Bounds on the magnetization curve of the spin-1/2 Heisenberg antiferromagnet on the square-hexagon-dodecagon lattice with centred dodecagons, J = (1, 1, 1, 1)

Spins 1/2 sit on the infinite square-hexagon-dodecagon lattice with centred dodecagons. Its 2D cell has 13 sites (A, B1 to B12), and B9(1,−1) is B9 shifted by (1,−1) cells. Each cell's 30 bonds form four symmetry classes:
class 1, J₁ = 1: B1–B3, B2–B9(1,−1), B4–B5, B6–B8(1,−1), B7–B12(0,−1), B10–B11(0,−1) (making dimers)
class 2, J₂ = 1: B1–B5, B2–B6, B3–B4, B7–B10, B8–B9, B11–B12 (making dimers)
class 3, J₃ = 1: B1–B2, B3–B7(1,0), B4–B8(1,0), B5–B11, B6–B10, B9–B12 (making dimers)
class 4, J₄ = 1: A–B1, A–B2, A–B3(−1,0), A–B4(−1,0), A–B5, A–B6, A–B7, A–B8, A–B9, A–B10, A–B11, A–B12 (spokes, making twelve-arm stars)
H = Σ J Sᵢ·Sⱼ − h Σ Sᶻᵢ counts each bond once, with ħ = 1. Bound the ground-state energy per site e at every h ≥ 0, and the field h* at which all spins become polarized.

Decimal bounds and ranges are rounded outwards (lower ends down, upper ends up), the cone's coefficient of sin²θ up and its highest h down. Gaps and the trial energy's size come from the rounded bounds.

Let c₁, c₂, c₃, c₄ be the mean of ⟨S·S⟩ over each class, and m that of ⟨Sᶻ⟩, which by site letter is m = (1/13)m(A) + (12/13)m(B). Then e = (6/13)c₁ + (6/13)c₂ + (6/13)c₃ + (12/13)c₄ − hm. A piece with total spin T has Tᶻ ≤ T, so any rising line under its levels, plotted against T, is an operator inequality in Tᶻ. Averaged over the piece's symmetry copies, it holds for these means in any state. S₁, S₂, … are a piece's spins as listed, and a sum of spins shares its letter with its quantum number.

The bond B1–B3 has levels −3/4, 1/4 at T = 0, 1, so c₁ ≥ max[−3/4, 2m(B) − 3/4].
The bond B1–B5 likewise gives c₂ ≥ max[−3/4, 2m(B) − 3/4].
The bond B1–B2 likewise gives c₃ ≥ max[−3/4, 2m(B) − 3/4].
The bond A–B1 likewise gives c₄ ≥ max[−3/4, m(A) + m(B) − 3/4].
(a) On the triangle {A, B1, B5}, T = S₁+S₂+S₃ gives S₁·S₂ + S₁·S₃ + S₂·S₃ = (1/2)T(T+1) − 9/8. Its lowest level for each T is −3/4, 3/4 at T = 1/2, 3/2, and Tᶻ averages to m(A) + 2m(B). So
  c₂ + 2c₄ ≥ max[−3/4, (3/2)m(A) + 3m(B) − 3/2].
(b) On the bow tie {A, B1, B5, B2, B6}, K = S₂+S₃, L = S₄+S₅, M = K+L and T = S₁+M give S₁·M + S₄·S₅ + S₂·S₃ = (1/2)T(T+1) − (1/2)M(M+1) + (1/2)L(L+1) + (1/2)K(K+1) − 15/8. Its lowest level for each T is −3/2, −1, 3/2 at T = 1/2, 3/2, 5/2, and Tᶻ averages to m(A) + 4m(B). So
  2c₂ + 4c₄ ≥ max[−3/2, (1/2)m(A) + 2m(B) − 7/4, (5/2)m(A) + 10m(B) − 19/4].
(c) On the 5-site piece {B1, B3, A, B2, B5}, K = S₄+S₅, L = S₃+K, M = S₂+L and T = S₁+M give 3S₁·M + S₃·K = (3/2)T(T+1) − (3/2)M(M+1) + (1/2)L(L+1) − (1/2)K(K+1) − 3/2. Its lowest level for each T is −4, −4, 7/2 at T = 1/2, 3/2, 5/2, and Tᶻ averages to m(A) + 4m(B). So
  3c₁ + 3c₂ + 3c₃ + 5c₄ ≥ max[−4, (15/2)m(A) + 30m(B) − 61/4].

Minimizing e under these, with c₁ ≤ 1/4, c₂ ≤ 1/4, c₃ ≤ 1/4, c₄ ≤ 1/4, |m(A)| ≤ 1/2 and |m(B)| ≤ 1/2, gives a broken line:
h | optimal c₁, c₂, c₃, c₄ | optimal m(A), m(B) | e ≥
0 to 3/7 | −3/8, 1/4, −3/8, −1/2 | −1/4, 3/16 | −9/13 − (2/13)h
3/7 to 57/34 | −161/396, 1/4, −161/396, −61/132 | 23/198, 17/99 | −589/858 − (431/2574)h
57/34 to 69/26 | −29/72, 1/16, −29/72, −17/48 | 2/9, 25/144 | −209/312 − (83/468)h
69/26 to 3 | 1/12, 1/4, 1/12, −3/8 | −1/6, 5/12 | −2/13 − (29/78)h
3 to 15/2 | 1/4, 1/4, 1/4, −3/8 | −1/2, 1/2 | −(11/26)h
above 15/2 | 1/4, 1/4, 1/4, 1/4 | 1/2, 1/2 | 15/26 − (1/2)h
As e is concave in h, and its slope is at least −1/2, only the corners need proof, each by a positive combination of the inequalities. For example:
  h = 0: e = (1/13)(−c₂) + (1/13)(c₂ + 2c₄) + (2/13)(3c₁ + 3c₂ + 3c₃ + 5c₄) ≥ −1/52 − 3/52 − 8/13 = −9/13
  h = 69/26: e = (6/13)(c₁ − 2m(B)) + (6/13)(c₃ − 2m(B)) + (6/169)(2c₂ + 4c₄ − 3m(A) − 6m(B)) + (33/338)(4c₂ + 8c₄ − m(A) − 4m(B)) ≥ −9/26 − 9/26 − 18/169 − 231/676 = −771/676
  h = 15/2: e = (36/13)(−m(B)) + (6/13)(c₁ − 2m(B)) + (6/13)(c₃ − 2m(B)) + (3/26)(4c₂ + 8c₄ − 5m(A) − 20m(B)) ≥ −18/13 − 9/26 − 9/26 − 57/52 = −165/52

Trial states give upper bounds. In the cone state the spins have azimuth 0° at A, 100° at B1, 260° at B2, 260° at B3, 100° at B4, 260° at B5, 100° at B6, 100° at B7, 260° at B8, 100° at B9, 260° at B10, 100° at B11, 260° at B12 in every cell, and one polar angle θ. So e ≤ −0.3653 sin²θ + (15/26) cos²θ − (1/2)h cos θ, which is least at cos θ ≈ 0.2653 h, up to 1.
State 1 has A down and the rest up: c₁ = 1/4, c₂ = 1/4, c₃ = 1/4, c₄ = −1/4 and m = 11/26, so e ≤ 3/26 − (11/26)h.
State 2 has all spins up: c₁ = 1/4, c₂ = 1/4, c₃ = 1/4, c₄ = 1/4 and m = 1/2, so e ≤ 15/26 − (1/2)h.

The pieces are added one at a time below. Gaps are relative to 0.365, the size of the trial energy at h = 0. The last column is what the inequalities allow once e is at most the trial energy, before that is rounded.
h | e ≥ from bonds | with (a) | with (b) | with (c) | e ≤ | gap | m over its saturated value
0 | −1.731 | −1.039 | −1.039 | −0.693 | −0.365 (cone) | 90% | ≤ 0.59
2 | −1.731 | −1.116 | −1.116 | −1.025 | −0.730 (state 1) | 81% | 0.03 to 0.89
4 | −2.039 | −1.808 | −1.693 | −1.693 | −1.576 (state 1) | 32% | 0.64 to 0.92
6 | −2.885 | −2.654 | −2.539 | −2.539 | −2.423 (state 2) | 32% | 0.76 to 1.00

Above h = 15/2 the lower bound equals the polarized state's energy, so h* ≤ 15/2. The cone is lower than that state up to h = 3.768. Small tilts εu, with u = 9, −1, −1, 1, 1, −1, −1, −1, −1, −1, −1, −1, −1 on A, B1, B2, B3, B4, B5, B6, B7, B8, B9, B10, B11, B12 and reversed with each step along the first axis, do better. As Σ(uᵢ − uⱼ)² is 16, 0, 0 and 1200 by class, they change a cell's energy by ε²/2 times hΣSᵢuᵢ² − ΣJSᵢSⱼ(uᵢ − uⱼ)² = (93/2)h − 304, which is negative for h < 608/93. So 6.537 ≤ h* ≤ 7.500.